Two coupled potential curves

(a) A particle on the line with two internal states has H = −d²/dx² + [[V₁, C], [C, V₂]] (ħ²/2m = 1), with V₁ = x² + x, V₂ = x² − 2x + 2 and C = x. Enclose its lowest energy E₀.
(b) As in (a), with V₁ = x² + 2x.

Bounds are rounded outwards (lower ones down, upper ones up). Gaps and percentages come from the rounded numbers as printed.

(a) Each channel obeys −d²/dx² ≥ W′ − W² with a W of its own. So with Uᵢ = Vᵢ + Wᵢ′ − Wᵢ², H ≥ E if U₁ > E and (U₁ − E)(U₂ − E) ≥ C² everywhere.

Take W₁ = W₂ = x/3 + 1/3, and E = −1/5. Then
  U₁ − E = 8x²/9 + 7x/9 + 19/45 = (8/9)(x + 7/16)² + 121/480
  U₂ − E = 8x²/9 − 20x/9 + 109/45
  (U₁ − E)(U₂ − E) − C² = 64x⁴/81 − 104x³/81 − x²/5 + 383x/405 + 2071/2025 = (64/81)(x² − 13x/16 − 1/2)² + (37/540)(x + 82/37)² + 452/925
so E₀ ≥ −1/5 = −0.2.

Take W₁ = 2x/3 + 1/3 and W₂ = x/3 − 1/3, and E = 1/4. Then
  U₁ − E = 5x²/9 + 5x/9 + 11/36 = (5/9)(x + 1/2)² + 1/6
  U₂ − E = 8x²/9 − 16x/9 + 71/36
  (U₁ − E)(U₂ − E) − C² = 40x⁴/81 − 40x³/81 − 67x²/108 + 179x/324 + 781/1296 = (40/81)(x² − x/2 − 7/8)² + (13/108)(x + 1/2)² + 7/36
so E₀ ≥ 1/4 = 0.25.

Upper bound. Put exp(−a(x − bᵢ)²/2) in channel i, with overlap exp(−a(b₁ − b₂)²/4). For a = 1, b₁ = −1/2 and b₂ = −1, the channels' energies are 1/2 + 1/2 − 1/4 = 3/4 and 1/2 + 1/2 + 5 = 6, and their coupling is −3e^(−1/16)/4. So E₀ ≤ 27/8 − √((21/8)² + 9e^(−1/8)/16) < 0.658.

So 0.250 ≤ E₀ ≤ 0.658, a gap of 43% of the height above the lower adiabatic curve's minimum (0.944). Numerically (uncertified) E₀ ≈ 0.6117. On the same scale the lower bounds −0.200 and 0.250 miss it by 86% and 38%, and the upper by 4.9%.

(b) Take W₁ = W₂ = x/2 + 1/2, and E = −3/4. Then
  U₁ − E = 3x²/4 + 3x/2 + 1 = (3/4)(x + 1)² + 1/4
  U₂ − E = 3x²/4 − 5x/2 + 3
  (U₁ − E)(U₂ − E) − C² = 9x⁴/16 − 3x³/4 − 7x²/4 + 2x + 3 = (x + 7/6)²[(9/16)(x − 11/6)² + 5/32] + (1/4)(x + 1/16)² + 1963/9216
so E₀ ≥ −3/4 = −0.75.

Take W₁ = 5x/6 + 1 and W₂ = x/3, and E = −2/5. Then
  U₁ − E = 11x²/36 + x/3 + 7/30 = (11/36)(x + 6/11)² + 47/330
  U₂ − E = 8x²/9 − 2x + 41/15
  (U₁ − E)(U₂ − E) − C² = 22x⁴/81 − 17x³/54 − 337x²/540 + 4x/9 + 287/450 = (22/81)(x² − 51x/88 − 3/2)² + (25/3456)(x − 48/25)² + 1949x²/21120
so E₀ ≥ −2/5 = −0.4.

For a = 1, b₁ = −1 and b₂ = −4/3, the channels' energies are 1/2 + 1/2 − 1 = 0 and 1/2 + 1/2 + 58/9 = 67/9, and their coupling is −7e^(−1/36)/6. So E₀ ≤ 67/18 − √((67/18)² + 49e^(−1/18)/36) < −0.169.

So −0.400 ≤ E₀ ≤ −0.169, a gap of 23% of the height above the lower adiabatic curve's minimum (0.991). Numerically (uncertified) E₀ ≈ −0.1831. On the same scale the lower bounds −0.750 and −0.400 miss it by 57% and 22%, and the upper by 1.4%.